Forces and potentials from energy bounds for ¹Σ⁺ and ³Σ⁺ in Li₂H₂⁶⁺ (line, R = 1.25 bohr)

Two electrons move in the continuum around fixed nuclei: Li(1), Li(2), H(1) and H(2) lie on a line in that order, with spacing R, where R = 1.25. In atomic units Ĥ = h₁ + h₂ + 1/r₁₂, with h = −∇²/2 − 3/r_Li(1) − 3/r_Li(2) − 1/r_H(1) − 1/r_H(2). Energies omit the nuclear repulsion, 1/1.25 + 3/1.25 + 9/1.25 + 2·3/2.5 + 3/3.75 = 13.6. The point group is C∞v, of whose rotations about the z axis only multiples of 45° are used to sort the states. In each of the sectors ¹Σ⁺ (totally symmetric) and ³Σ⁺, the levels are E₀ ≤ E₁ ≤ …, with each multiplet counted once. What does an enclosure of E₀ prove about the exact state?

Bounds are rounded outwards (lower ones and ρ down, upper ones up), and the factor 2λ + 2c − s is rounded up. Relative widths come from the printed numbers.

Certified lower bounds on the levels of h include −8.346 (1σ), −7.199 (2σ), −4.289 (3σ) and −3.367 (4σ). Their sums bound the levels of Ĥ, as the repulsion is positive. Bazley's projection, 1/r₁₂ ≥ (Q r₁₂ Q)⁻¹ with Q spanned by the pairs of 25 orbitals, restores part of it:

sector | some low configurations without repulsion | Bazley's E₀ ≥ | Bazley's E₁ ≥
¹Σ⁺ | (1σ)² −16.692, 1σ 2σ −15.545, (2σ)² −14.398 | −15.450 | −14.051
³Σ⁺ | 1σ 2σ −15.545, 1σ 3σ −12.635, 1σ 4σ −11.713 | −14.756 | −12.009

A normalized ψ of K correlated Gaussians has λ = ⟨Ĥ⟩ and r = (Ĥ − λ)ψ. Even with half its kinetic energy, h is certified to stay above −14.3. So with T the electrons' kinetic energy and any s > 0, Ĥ + c ≥ (T + s)/2 for c = 28.6 + s/2. Given ρ ≤ E₁ and μ ≥ ⟨r|(Ĥ + c)⁻¹|r⟩, the weighted Temple inequality bounds λ − E₀ by ε = μ(ρ + c)/(ρ − λ). Where Bazley's bound on E₀ is closer, ε is the distance to that. The part χ of ψ orthogonal to the exact state lies above ρ and has ⟨χ|Ĥ − E₀|χ⟩ ≤ ε, so ‖χ‖² ≤ b = ε/(ρ − λ) and ⟨χ|T|χ⟩ ≤ τ = 2ε + (2λ + 2c − s)b. By hydrogen's inequality ⟨χ|1/r|χ⟩ ≤ ‖χ‖‖∇χ‖, its 1/r₁₂ is at most √(bτ), and its Σ1/r over both electrons twice that. For an operator A ≥ 0, √⟨A⟩ obeys the triangle inequality, so the exact mean lies between the two values (√⟨ψ|A|ψ⟩ ± √⟨χ|A|χ⟩)², once the larger is divided by 1 − b. Each step is rounded outwards, with μ covering the rounding of λ, and each ± has one more unit in its last digit for the rounding of the root before it.

¹Σ⁺ has ρ = −14.051, s = 5 and c = 31.1. Some smaller bases give:

K | λ | μ | ε | b | τ | √(T in ψ) ± √τ | exact T
32 | −15.383 | 0.00891 | 0.067 | 0.0504 | 1.47 | 2.79 ± 1.23 | [2, 18]
64 | −15.3870 | 0.00108 | 0.0138 | 0.0104 | 0.303 | 2.789 ± 0.552 | [5.0, 11.3]
128 | −15.38744 | 9.02×10⁻⁵ | 0.00116 | 0.000868 | 0.0253 | 2.789 ± 0.161 | [6.9, 8.8]

At K = 256 (54 s), λ = −15.3874746 and μ = 7.70×10⁻⁶. Rounding up, ε = 0.0000983, b = 0.0000983/1.3364746 = 7.36×10⁻⁵, τ = 2·0.0000983 + 26.43·7.36×10⁻⁵ = 0.00215 and √(bτ) = 0.000398.

A | mean in ψ | its root ± √(bound in χ) | exact mean | relative width
T | 7.78053 | 2.7894 ± 0.0465 | [7.52, 8.05] | 6.8%
1/r₁₂ | 1.12610 | 1.0612 ± 0.0201 | [1.083, 1.170] | 7.7%
Σ1/r_Li(1) | 3.33567 | 1.8264 ± 0.0284 | [3.23, 3.45] | 6.6%
Σ1/r_Li(2) | 4.11487 | 2.0285 ± 0.0284 | [4.00, 4.24] | 5.8%
Σ1/r_H(1) | 1.25428 | 1.1199 ± 0.0284 | [1.19, 1.32] | 10%
Σ1/r_H(2) | 0.68820 | 0.8296 ± 0.0284 | [0.641, 0.737] | 14%

³Σ⁺ has ρ = −12.009, s = 5 and c = 31.1. Some smaller bases give:

K | λ | μ | ε | b | τ | √(T in ψ) ± √τ | exact T
32 | −14.7375 | 0.00385 | 0.0185 | 0.00679 | 0.226 | 3.106 ± 0.477 | [6.9, 13.0]
64 | −14.73905 | 0.000458 | 0.00321 | 0.00118 | 0.0392 | 3.106 ± 0.199 | [8.4, 11.0]
128 | −14.739213 | 4.51×10⁻⁵ | 0.000316 | 0.000116 | 0.00385 | 3.1057 ± 0.0622 | [9.26, 10.04]

At K = 256 (50 s), λ = −14.7392276 and μ = 4.52×10⁻⁶. Rounding up, ε = 0.0000317, b = 0.0000317/2.7302276 = 1.17×10⁻⁵, τ = 2·0.0000317 + 27.73·1.17×10⁻⁵ = 0.000388 and √(bτ) = 6.74×10⁻⁵.

A | mean in ψ | its root ± √(bound in χ) | exact mean | relative width
T | 9.64555 | 3.1057 ± 0.0198 | [9.52, 9.77] | 2.6%
1/r₁₂ | 0.785782 | 0.88644 ± 0.00822 | [0.771, 0.801] | 3.8%
Σ1/r_Li(1) | 3.85962 | 1.9646 ± 0.0118 | [3.813, 3.907] | 2.4%
Σ1/r_Li(2) | 3.89519 | 1.9736 ± 0.0118 | [3.848, 3.942] | 2.4%
Σ1/r_H(1) | 1.23109 | 1.1095 ± 0.0118 | [1.204, 1.258] | 4.4%
Σ1/r_H(2) | 0.67505 | 0.8216 ± 0.0118 | [0.655, 0.695] | 5.9%

The total energy E is E₀ ∈ [λ − ε, λ] plus the centres' own 13.6. The virial theorem gives the force on a uniform stretch, −R dE/dR = E + ⟨T⟩:

state | E | E + ⟨T⟩ | dE/dR | the frame tends to
¹Σ⁺ | [−1.7876, −1.7874] | [5.7324, 6.2626] | [−5.02, −4.58] | expand
³Σ⁺ | [−1.1393, −1.1392] | [8.3807, 8.6308] | [−6.91, −6.70] | expand

The exact means are ordered (with overlapping ones in braces) as follows.
T: ¹Σ⁺ < ³Σ⁺
1/r₁₂: ³Σ⁺ < ¹Σ⁺
Σ1/r_Li(1): ¹Σ⁺ < ³Σ⁺
Σ1/r_Li(2): ³Σ⁺ < ¹Σ⁺
Σ1/r_H(1): {¹Σ⁺, ³Σ⁺}
Σ1/r_H(2): {¹Σ⁺, ³Σ⁺}